A ring of 18 squares around 2/5 of a flux quantum

A B · · ·
C D E F ·
G ○ H I J
K L M N O
P Q R · ·

A flux f = 2/5 threads the hole ○, and the lettered unit squares are field-free, with Neumann walls. Bound the lowest eigenvalue λ₁ of the continuum magnetic Laplacian.

Bounds, including those on the difference between two levels, are rounded outwards (lower ones down, upper ones up). Gaps and that difference come from the printed bounds.

For an upper bound, let ψ have constant modulus, and let its phase change only across the strips from the hole to the outside: G of length 1; BD and LQ of length 2; HIJ of length 3. They add like resistors, to Σ1/length = 7/3, so λ₁ ≤ (4π/5)²/(18×7/3) ≤ 0.151.

From below, split ψ into its means on the squares and a remainder, which costs at least π². That gives 1/λ₁ ≤ 1/a + 1/π², where a is the lowest level of the squares' graph Laplacian, with the phase 4π/5 on KL and PQ. Less 0.0486, that matrix has these Gaussian pivots:

square | neighbours | diagonal | pivot
A | B C | 1.9514 | 1.951
B | A D | 1.9514 | 1.439
C | A D G | 2.9514 | 2.256
D | B C E | 2.9514 | 1.441
E | D F H | 2.9514 | 2.258
F | E I | 1.9514 | 1.508
G | C K | 1.9514 | 1.158
H | E I M | 2.9514 | 2.329
I | F H J N | 3.9514 | 2.529
J | I O | 1.9514 | 1.556
K | G L P | 2.9514 | 2.045
L | K M Q | 2.9514 | 2.462
M | H L N R | 3.9514 | 2.992
N | I M O | 2.9514 | 1.907
O | J N | 1.9514 | 0.390
P | K Q | 1.9514 | 1.345
Q | L P R | 2.9514 | 1.357
R | M Q | 1.9514 | 0.0013

All 18 are positive, so a > 0.0486 and λ₁ ≥ 0.0483. On Crouzeix–Raviart triangles of diameter h:

h | edges | Liu's bound | linear Ritz | gap/Ritz | time
1 | 120 | 0.0531 | 0.0682 | 22% | 10 ms
1/2 | 456 | 0.0570 | 0.0631 | 9.7% | 20 ms
1/4 | 1776 | 0.0587 | 0.0612 | 4.1% | 60 ms
1/8 | 7008 | 0.05947 | 0.06043 | 1.6% | 0.3 s

Given Liu's bound on a higher level, Lehmann–Goerisch with quartic elements encloses two.

f | graph bound | given | λ₁ | λ₂ | strips' bound
1/12 | 0.00236 | λ₃ ≥ 0.402 | 0.002963 to 0.002964 | 0.3034 to 0.3036 | π²/1512 ≤ 0.00653
1/6 | 0.00940 | λ₃ ≥ 0.429 | 0.01172 to 0.01173 | 0.2688 to 0.2689 | π²/378 ≤ 0.0262
1/4 | 0.0206 | λ₃ ≥ 0.454 | 0.02581 to 0.02582 | 0.2310 to 0.2311 | π²/168 ≤ 0.0588
1/3 | 0.0354 | λ₃ ≥ 0.474 | 0.04413 to 0.04414 | 0.1946 to 0.1947 | 2π²/189 ≤ 0.105
2/5 | 0.0483 | λ₃ ≥ 0.484 | 0.05994 to 0.05995 | 0.1692 to 0.1693 | 8π²/525 ≤ 0.151
5/12 | 0.0514 | λ₃ ≥ 0.486 | 0.06362 to 0.06363 | 0.1638 to 0.1639 | 25π²/1512 ≤ 0.164
1/2 | 0.0601 | λ₃ ≥ 0.49 | 0.07408 to 0.07409 | 0.1495 to 0.1497 | π²/42 ≤ 0.235

At f = 1/2 they avoid crossing by 0.0754 to 0.0757, and the lower quartic state has these probabilities, in percent and uncertified:

 1.4  2.1    ·    ·    ·
 0.6  2.4  5.7  8.0    ·
 0.4    ○  7.2  9.0 10.4
 2.8  5.0  7.5  9.4 10.6
 4.5  5.8  7.2    ·    ·